The spinless Salpeter equation for two massless quarks in a three-quarter-power potential

In the continuum in three dimensions (ħ = c = 1, r in GeV⁻¹), H = 2|p| + V(r), with V = −0.6/r^(3/4) + 0.3r^(3/4). Bound the lowest level E for ℓ = 0, 1 and 3. Gaps are relative to the kinetic energy.

Bounds are rounded outwards (lower ones down, upper ones up). Gaps and other percentages come from the printed numbers.

Two local substitutes for the root give lower bounds. One is Herbst's inequality, which in the sector ℓ is |p| ≥ C/r with C = 2Γ(ℓ/2 + 1)²/Γ(ℓ/2 + ½)². The other uses that the square root is operator monotone: for any φ(r), p² ≥ M = φ′ + (2ℓ + 2)φ/r − φ², so H ≥ V + 2√M if M ≥ 0. From above, the root lies below each tangent (p² + μ²)/(2μ), which gives a Schrödinger operator, and Ritz's method can take it exactly in momentum space. All bounds are proved in interval arithmetic. Brackets show the gap to the best bound on the other side.

For ℓ = 0, where the kinetic energy is about 0.769 (uncertified):
- With C = 2/π, V + 2C/r ≥ 0.7843, with its minimum at r ≈ 2.0, so E ≥ 0.784 (50%).
- φ = 0.5/r gives M = 0.25/r² and E ≥ 0.629 (70%), tightest at r ≈ 1.6.
- φ = 0.07/r + 0.9r/(4 + r²) gives M = 0.0651/r² + 2.574/(4 + r²) − 2.61r²/(4 + r²)² and E ≥ 0.935 (30%), tightest at r ≈ 3.0.
- The best φ solves a Klein–Gordon problem: a validated node count shows p² ≥ max(1.021 − V, 0)²/4, so E ≥ 1.021 (19%).
- The tangent μ = 0.39 adds 0.39 to the level of p²/0.39 + V, at most 0.8697, so E ≤ 1.260 (31%).
- The radial function e^(−0.45r) has ⟨V⟩ ≈ 0.4039 and ⟨p²⟩ = 0.2025, so Jensen's inequality would put its kinetic term below 0.9000. Its momentum density, ∝ p²/(p² + 0.2025)⁴, gives about 0.7639, so E ≤ 1.168 (19%).
- Polynomials of 4, 6 and 8 terms times e^(−0.6r) give E ≤ 1.16736, 1.16712 and 1.16707 (1.6 s).
So 1.021 ≤ E ≤ 1.16707, a gap of 19%. The last Ritz step gained under 0.1% of that.

For ℓ = 1, where the kinetic energy is about 0.893 (uncertified):
- With C = π/2, V + 2C/r ≥ 1.4217, with its minimum at r ≈ 4.0, so E ≥ 1.421 (29%).
- φ = 1.5/r gives M = 2.25/r² and E ≥ 1.385 (33%), tightest at r ≈ 3.8.
- φ = 0.4/r + 0.153r e^(−0.2r) gives M = 1.04/r² + 0.6426e^(−0.2r) − 0.0306r e^(−0.2r) − 0.023409r²e^(−0.4r) and E ≥ 1.577 (12%), tightest at r ≈ 4.6.
- φ = 0.09/r + 0.1r e^(−0.2r) + 1.63r/(25 + r²) gives M = 0.2619/r² + 0.482e^(−0.2r) − 0.02r e^(−0.2r) − 0.01r²e^(−0.4r) + 7.8566/(25 + r²) − 0.326r²e^(−0.2r)/(25 + r²) − 5.9169r²/(25 + r²)² and E ≥ 1.611 (7.7%), tightest at r ≈ 1.1 and 5.2.
- The best φ gives E ≥ 1.641 (4.4%).
- The tangent μ = 0.45 adds 0.45 to the level of p²/0.45 + V, at most 1.2923, so E ≤ 1.743 (11%).
- The radial function r e^(−0.5r) has ⟨V⟩ ≈ 0.7777 and ⟨p²⟩ = 0.25, so Jensen's inequality would put its kinetic term below 1.0000. Its momentum density, ∝ p⁴/(p² + 0.25)⁶, gives about 0.9054, so E ≤ 1.684 (4.8%).
- Polynomials of 4, 6 and 8 terms times r e^(−0.5r) give E ≤ 1.68003, 1.68000 and 1.67999 (1.6 s).
So 1.641 ≤ E ≤ 1.67999, a gap of 4.4%. The last Ritz step gained under 0.1% of that.

For ℓ = 3, where the kinetic energy is about 1.12 (uncertified):
- With C = 9π/8, V + 2C/r ≥ 2.16, with its minimum at r ≈ 6.7, so E ≥ 2.16 (16%).
- φ = 3.5/r gives M = 12.25/r² and E ≥ 2.15 (16%), tightest at r ≈ 6.7.
- φ = 6.5/r − 1.85r e^(−0.5r) gives M = 3.25/r² + 7.4e^(−0.5r) + 0.925r e^(−0.5r) − 3.4225r²e^(−r) and E ≥ 2.292 (3.8%), tightest at r ≈ 4.7 and 9.0.
- φ = 1/r − 0.83r e^(−0.5r) + 0.774e^(−0.05r) gives M = 6/r² + 4.644e^(−0.05r)/r − 0.0387e^(−0.05r) − 0.599076e^(−0.1r) − 5.81e^(−0.5r) + 0.415r e^(−0.5r) + 1.28484r e^(−0.55r) − 0.6889r²e^(−r) and E ≥ 2.306 (2.5%), tightest at r ≈ 3.9 and 8.5.
- The best φ gives E ≥ 2.323 (0.99%).
- The tangent μ = 0.56 adds 0.56 to the level of p²/0.56 + V, at most 1.8168, so E ≤ 2.377 (4.8%).
- The radial function r³ e^(−0.59r) has ⟨V⟩ ≈ 1.2216 and ⟨p²⟩ = 0.3481, so Jensen's inequality would put its kinetic term below 1.1800. Its momentum density, ∝ p⁸/(p² + 0.3481)¹⁰, gives about 1.1164, so E ≤ 2.338 (1.3%).
- Polynomials of 4, 6 and 8 terms times r³ e^(−0.6r) give E ≤ 2.33409, 2.33408 and 2.33407 (1.6 s).
So 2.323 ≤ E ≤ 2.33407, a gap of 0.99%. The last Ritz step gained under 0.1% of that.

The step from ℓ = 0 to ℓ = 1 is therefore between 0.47 and 0.66 GeV.